Anticommutation bounds for Ising bonds with mixed axes on a triangular cupola

With Pauli matrices X, Y, Z on 9 sites, H is the sum of
XᵢXⱼ on i–j = 3–4, 5–6
ZᵢZⱼ on i–j = 1–2, 1–6, 1–7, 2–3, 2–7, 3–8, 4–5, 4–8, 5–9, 6–9, 7–8, 7–9, 8–9
Bound its lowest eigenvalue E₀.

Bounds, including those on the stars' eigenvalues, are rounded outwards (lower ones down, upper ones up). Percentages come from the printed bounds.

The 15 terms alone give E₀ ≥ −15×1 = −15. If strings P anticommute in pairs, (Σ cP)² = Σ c². Split H into such groups, and add up their minima:
  X₃X₄ + Z₂Z₃ ≥ −√2
  X₅X₆ + Z₁Z₆ ≥ −√2
  the 11 terms left, one by one, ≥ −11
So E₀ ≥ −2×√2 − 11×1 ≥ −13.829.

Halving some terms between two groups does better:
  0.5X₃X₄ + Z₂Z₃ ≥ −√1.25
  0.5X₃X₄ + Z₄Z₈ ≥ −√1.25
  0.5X₅X₆ + Z₁Z₆ ≥ −√1.25
  0.5X₅X₆ + Z₅Z₉ ≥ −√1.25
  the 9 terms left, one by one, ≥ −9
So E₀ ≥ −4×√1.25 − 9×1 ≥ −13.473.

Or split H into stars, each with half of each of one site's bonds. Their lowest eigenvalues are at least −1.5 for {1,2}, −1.119 for {3,4,5,6} and −2 for {7,8,9}, so E₀ ≥ −13.476.

From above, take a stabilizer state with Z₁Z₂ = Z₁Z₆ = Z₂Z₃ = Z₂Z₇ = Z₃Z₈ = Z₄Z₅ = Z₄Z₈ = Z₅Z₉ = −1. Then Z₆Z₉ = Z₁Z₂·Z₁Z₆·Z₂Z₃·Z₃Z₈·Z₄Z₅·Z₄Z₈·Z₅Z₉ = −1, Z₇Z₈ = Z₂Z₃·Z₂Z₇·Z₃Z₈ = −1, Z₈Z₉ = Z₄Z₅·Z₄Z₈·Z₅Z₉ = −1, Z₁Z₇ = Z₁Z₂·Z₂Z₇ = +1 (frustrated) and Z₇Z₉ = Z₂Z₃·Z₂Z₇·Z₃Z₈·Z₄Z₅·Z₄Z₈·Z₅Z₉ = +1 (frustrated). The other 2 terms average 0, as each anticommutes with one of these (X₃X₄ with Z₂Z₃, X₅X₆ with Z₁Z₆). So E₀ ≤ −11×1 + 2×1 = −9.

Diagonalization certifies −9.24740 ≤ E₀ ≤ −9.24739. Relative to that upper bound, the groups are 46% off, the stars 46% and the stabilizer state 2.7%. A moment bound minimizes ⟨H⟩ requiring only ⟨O†O⟩ ≥ 0, for O in the span of 1 and:
  the 27 single Paulis (22 moments after symmetry): E₀ ≥ −11.864, 28% off
  the 15 terms, knowing only which anticommute (Lovász): E₀ ≥ −13.281, 44% off
  the terms, with their true products (53 moments): E₀ ≥ −9.281, 0.36% off
  + all strings on a site or bond (90 moments): E₀ ≥ −9.2509, 0.038% off
  + products of touching terms (140 moments): E₀ ≥ −9.24740, <0.001% off
  + products of any two terms (276 moments, 0.4 s): E₀ ≥ −9.24740, <0.001% off

Uncertified means of each type of term:
term | Lovász | last relaxation | a ground state
XX | −0.275 | −0.245 | −0.245
ZZ | −0.980 | −0.674 | −0.674